Weighted clusters for the spin-1/2 Heisenberg model on the stacked Shastry–Sutherland lattice, J = (1, 1, 1)

Spins 1/2 sit on the infinite stacked Shastry–Sutherland lattice (identical layers directly above each other). Its 3D cell has four sites (A1 to A4), and A3(0,−1,0) is A3 shifted by (0,−1,0) cells. Each cell's 14 bonds form three symmetry classes:
class 1, J₁ = 1: A1–A3, A1–A3(0,−1,0), A1–A4, A1–A4(1,0,0), A2–A3, A2–A3(−1,0,0), A2–A4, A2–A4(0,1,0) (in a layer, making sheets)
class 2, J₂ = 1: A1–A2, A3–A4(1,1,0) (in a layer, making dimers)
class 3, J₃ = 1: A1–A1(0,0,1), A2–A2(0,0,1), A3–A3(0,0,1), A4–A4(0,0,1) (between layers, making chains)
H = Σ J Sᵢ·Sⱼ counts each bond once, with ħ = 1. Bound the ground-state energy per site, e.

Bounds are rounded outwards (lower ones down, upper ones up). Gaps and percentages come from the printed numbers.

Let c₁, c₂, c₃ be the means of ⟨S·S⟩ over each class. Then e = 2c₁ + 0.5 c₂ + c₃. Adding angular momenta shows 4c₁ + c₂ + 2c₃ ≥ −9/4 on a seven-arm star (A1, A2, A3, A4, A1(0,0,1), A1(0,0,−1), A3(0,−1,0), A4(1,0,0)). Multiplying by 0.5 gives e ≥ −1.1250.

Any state bounds e from above. These repeat a unit along the given cell vectors, perhaps with commuting or disjoint gates on top, so that interval arithmetic can evaluate them on the infinite lattice.
optimized unit | repeated by | e ≤
eight unentangled spins | (1,0,0) (0,1,0) (0,0,2) | −0.625 + 10⁻⁶
eight spins with 28 commuting gates exp(−iθSᶻSᶻ), one a bond, in local axes | (1,0,0) (0,1,0) (0,0,2) | −0.7765
one 16-site cluster | (1,0,0) (0,1,2) (0,1,−2) | −0.7280
one 16-site cluster joined by four 4-site gates | (1,1,0) (1,0,−2) (1,−1,0) | −0.7804

For Anderson's cluster bound, spread one cell's total couplings, 8 for c₁, 2 for c₂ and 4 for c₃, over the matching terms in a cluster, to make an operator W. Averaged over its symmetry copies, ⟨W⟩ = 4e in the ground state, so e ≥ λ/4 for its lowest eigenvalue λ. The weights can be tuned, and other terms added with weights that cancel over equivalent places, since neither changes that average. These are six of 49 clusters tried with tuned weights, each the best trade-off of bound and simplicity in its size range, except IV, picked as a weaker contrast:
I, A1 with four of its seven neighbours and one further site: A1, A3(0,−1,0), A4(1,0,0), A2(1,−1,0), A1(0,0,1), A1(0,0,−1)
II, A1 with its seven neighbours: A1, A2, A3, A4, A3(0,−1,0), A4(1,0,0), A1(0,0,1), A1(0,0,−1)
III, A1 with its seven neighbours and three further sites: A1, A2, A3(0,−1,0), A4(1,0,0), A2(1,−1,0), A3, A4, A1(0,0,1), A1(0,0,−1), A1(−1,0,0), A1(0,1,0)
IV, a class-2 bond with six of its ten neighbours and four further sites: A1, A2, A3, A4, A1(0,0,1), A1(0,0,−1), A2(0,0,1), A2(0,0,−1), A3(0,0,1), A3(0,0,−1), A4(0,0,1), A4(0,0,−1)
V, A1 with its seven neighbours and five further sites: A1, A2, A3(0,−1,0), A4(1,0,0), A2(1,−1,0), A3, A4, A1(0,0,1), A1(0,0,−1), A2(0,0,1), A2(0,0,−1), A3(−1,0,0), A4(0,1,0)
VI, a class-2 bond with its ten neighbours and four further sites: A1, A2, A3, A4, A1(0,0,1), A1(0,0,−1), A2(0,0,1), A2(0,0,−1), A3(−1,0,0), A3(0,−1,0), A4(1,0,0), A4(0,1,0), A3(0,0,1), A3(0,0,−1), A4(0,0,1), A4(0,0,−1)

The table has certified lower bounds on e, with the number of free weights in brackets. The gap is from a row's best bound to the best trial state's energy, relative to that energy's magnitude, 0.7804.
cluster | sites | bonds by class | equal weights | tuned weights | added pair terms | added four-site terms | gap | seconds
I | 6 | 4+1+2 | −1.0899 | −1.0365 (1) | none free | none free | 33% | <0.1
II | 8 | 6+2+2 | −1.0949 | −0.8946 (3) | −0.8911 (4) | none free | 14% | 0.3
III | 11 | 10+2+2 | −1.0957 | −0.8946 (5) | −0.8906 (11) | −0.8872 (25) | 14% | 1
IV | 12 | 12+3+8 | −1.0380 | −1.0030 (3) | −1.0025 (6) | −1.0008 (30) | 28% | 1
V | 13 | 10+5+4 | −0.9977 | −0.8844 (8) | −0.8836 (18) | not run | 13% | 2
VI | 16 | 16+5+8 | −1.0291 | −0.8794 (5) | −0.8787 (9) | not run | 13% | 13
On VI, tuned weights close 60% of the gap from −1.0291 and added pair terms 0.28%. The 11 sites of III beat the 12 of IV by 0.1136.

Number the sites of V from 1 to 13. Each row's terms share its weight evenly.
for | terms | equal weight | mean in a ground state of that W | tuned weight
c₁ | 1–3, 1–4 | 1.6 | −0.294 | 2
c₁ | 1–6, 1–7 | 1.6 | −0.234 | 2
c₁ | 2–6, 2–7 | 1.6 | −0.218 | 2
c₁ | 2–12, 2–13 | 1.6 | 0.000 | 2
c₁ | 3–5, 4–5 | 1.6 | −0.490 | 0
c₂ | 1–2 | 0.4 | −0.017 | 0.6
c₂ | 3–4 | 0.4 | 0.250 | 0.5
c₂ | 8–10, 9–11 | 0.8 | −0.320 | 0.4
c₂ | 12–13 | 0.4 | −0.750 | 0.5
c₃ | 1–8, 1–9 | 2 | −0.350 | 2
c₃ | 2–10, 2–11 | 2 | −0.425 | 2
Equal weights let c₁ be −0.490 on 3–5 but 0.000 on the equivalent 2–12. Tuning gives these two terms the weights 0 and 1.0, and both means become −0.295 in a mixture of the tuned W's lowest states. For total Sᶻ = 3/2, 5/2, 7/2, 9/2, 11/2, W's lowest levels are −3.5382, −3.5382, −3.5382, −3.5380, −0.4030, and no other sector goes below the least of them. With these rounded weights, interval Cholesky factorization proves W ≥ −3.5383, so e ≥ −0.8846. The table's −0.8844 comes from a separate certificate, with the weights tuned to seven decimals.

That optimum still tells apart operators that the lattice makes equivalent. Added terms equalize the set below, the best of up to four tried, using one of the ten further free weights.
added terms | mean beforehand | weight
S·S on 1–5 | 0.193 | −0.5607
S·S on 6–7 | 0.250 | 0.5607
The eleven earlier weights are now 1.8994, 1.9789, 2.0753, 2.0496, −0.0032, 0.5915, 0.4736, 0.4251, 0.5098, 1.9166, 2.0834. With this rounding, W ≥ −3.5346, so e ≥ −0.8837, a gain of 0.0009. The table's −0.8836 comes from a separate certificate, with all 18 free weights tuned to seven decimals.

The best lower bound is the table's entry for VI with added pair terms, whose certificate isn't printed. So −0.8787 ≤ e ≤ −0.7804, which is 0.1554 to 0.2537 below the unentangled state's −0.625. Diagonalizing 16 sites with periods (1,1,0) (1,0,−2) (1,−1,0) gives an uncertified −0.8596.
uncertified mean | optimum of cluster VI | best trial state | difference × coefficient in e
c₁ | −0.2994 | −0.2990 | 0.0008
c₂ | 0.1192 | 0.2021 | 0.0415
c₃ | −0.3394 | −0.2834 | 0.0560
The last column adds up to 0.0983, which is cluster VI's gap.

Retuning cluster V, without added terms, at other values of J₂ gives these bounds, beside its uncertified means:
J₂ | e ≥ | c₁ | c₂ | c₃
0.25 | −0.9456 | −0.32 | 0.19 | −0.33
0.5 | −0.9223 | −0.32 | 0.18 | −0.34
0.75 | −0.9014 | −0.31 | 0.15 | −0.34
1.25 | −0.8753 | −0.26 | 0.02 | −0.37
1.5 | −0.8809 | −0.21 | −0.12 | −0.38
2 | −0.9526 | −0.10 | −0.41 | −0.35
Used as a trial state at another J₂, the original ground state has energy e + (0.5 c₂)(J₂ − 1), which can't be below that row's bound. Since e ≤ −0.7804, J₂ = 2 gives c₂ ≥ (−0.9526 + 0.7804)/0.5 ≥ −0.345.